Electron capture from hydrogen (n = 2) into Si¹³⁺ (n = 16)

An electron in ℝ³ has H = −½Δ − 14/r_A − 1/r_B in atomic units, with A and B fixed R apart. In ξ = (r_A+r_B)/R and η = (r_B−r_A)/R, the level 16uπ of SiH¹⁴⁺ has axial angular momentum m = 1, no node in ξ and 14 nodes in η, and 17vπ has one more in η (the names are those of the united atom). How close do their energies E come for 40 ≤ R ≤ 52?

Bounds are rounded outwards (lower ones down, upper ones up). Percentages and the tables' bounds on the gap come from the printed numbers.

A's n = 16 parabolic state with n₁ = 0, n₂ = 14 has E ≈ −49/128 − 1/R − 24/R² − 601.5/R³, and B's n = 2 state with n₂ = 0 has E ≈ −1/8 − 14/R + 84/R³. To order 1/R these uncertified curves meet at 13/(33/128) = 50.4, and with all their terms at 47.3. Their combinations have 14 + 0 = 14 or 15 nodes in η.

With E = −2p²/R², 2r_Ar_B(H−E) is the sum of X = −∂(ξ²−1)∂ + 1/(ξ²−1) + p²(ξ²−1) − 15Rξ on ξ > 1 and Y = −∂(1−η²)∂ + 1/(1−η²) + p²(1−η²) − 13Rη on |η| < 1. Both levels use X's lowest eigenvalue α, with Y's 15th or 16th β. Those never coincide, so 16uπ and 17vπ can't cross. As α + β grows with p and vanishes at a level, the level is above a trial energy exactly when α + β > 0 there. On Laguerre and Legendre series, X and Y are diagonal plus a sum of squares. Dropping the squares beyond a cut gives exact floors under α and β, and zeroing the coefficients beyond it gives ceilings.
At R = 46.6 and p = 21.6, 16uπ has α ≤ −650 and β ≤ 649, so α + β ≤ −1, and 17vπ has α ≥ −651 and β ≥ 652, so α + β ≥ 1. In Y, 466.6(1−η²) − 605.8η crests at η = −0.65 with the value 663.2, 14.2 above 16uπ's β ≈ 649.0, so the electron has to tunnel from B to A.

At 46.6, cuts at N Laguerre and L Legendre terms give:
N | L | 16uπ | 17vπ | apart by at least | time
3 | 27 | [−1.05, −0.41] | [−0.91, −0.38] | overlap | 20 ms
3 | 30 | [−0.694, −0.428] | [−0.596, −0.403] | overlap | 20 ms
4 | 33 | [−0.484, −0.429] | [−0.436, −0.419] | overlap | 20 ms
4 | 36 | [−0.4354, −0.4309] | [−0.4282, −0.4255] | 0.0027 | 20 ms
4 | 39 | [−0.43202, −0.43158] | [−0.42685, −0.42624] | 0.00473 | 30 ms
5 | 42 | [−0.43163, −0.43161] | [−0.42629, −0.42627] | 0.00532 | 20 ms

From 40 to 52 the two trade places. The last column has each one's probability (uncertified) of being on B's side of the crest in Y's potential.
R | 16uπ | 17vπ | gap ≤ | on B
40 | [−0.479, −0.478] | [−0.445, −0.444] | 0.035 | 0.77, 0.17
44 | [−0.448, −0.447] | [−0.435, −0.434] | 0.014 | 0.81, 0.18
46 | [−0.4347, −0.4346] | [−0.4287, −0.4286] | 0.0061 | 0.56, 0.42
46.6 | [−0.431619, −0.431618] | [−0.426276, −0.426275] | 0.00535 | 0.34, 0.63
47.5 | [−0.4284, −0.4283] | [−0.4218, −0.4217] | 0.0067 | 0.10, 0.87
50 | [−0.423, −0.422] | [−0.408, −0.407] | 0.016 | 0.01, 0.96
52 | [−0.420, −0.419] | [−0.397, −0.396] | 0.024 | <0.01, 0.97

A table says nothing between its rows, but the product RE falls as R grows, by the virial theorem. So on a stretch [x, y] the gap is at least (y × 17vπ's floor at y − x × 16uπ's ceiling at x)/y. For instance,
on [49.6, 52], (49.6×0.423 − 52×0.397)/52 ≥ 0.00647;
on [48.3, 49.6], (48.3×0.426 − 49.6×0.41)/49.6 ≥ 0.00483;
on [47.55, 48.3], (47.55×0.4282 − 48.3×0.4172)/48.3 ≥ 0.00435;
on [46.68, 47.06], (46.68×0.4312 − 47.06×0.4241)/47.06 ≥ 0.00361;
on [46.3, 46.68], (46.3×0.433 − 46.68×0.426)/46.68 ≥ 0.00347;
on [45.82, 46.3], (45.82×0.4357 − 46.3×0.4276)/46.3 ≥ 0.00358;
on [40.1, 43.5], (40.1×0.477 − 43.5×0.436)/43.5 ≥ 0.00371;
on [40, 40.1], (40×0.478 − 40.1×0.445)/40.1 ≥ 0.0318.
11 stretches prove a gap of at least 0.00300, 26 stretches (1.0 s) prove 0.00500, and 49 stretches (1.9 s) prove 0.00525. So the least gap is in [0.00525, 0.00535], which fixes it to 1.9%; its top end is 4.3% of hydrogen's n = 2 binding energy.

The slopes of the two series differ by 13/R² − 48/R³ − 2056/R⁴ = 0.00508 at R = 46.6. With that, Landau–Zener theory (no bound) gives even odds of capture in one passage at the radial speed π(0.00535)²/(2 ln 2 × 0.00508) = 0.013.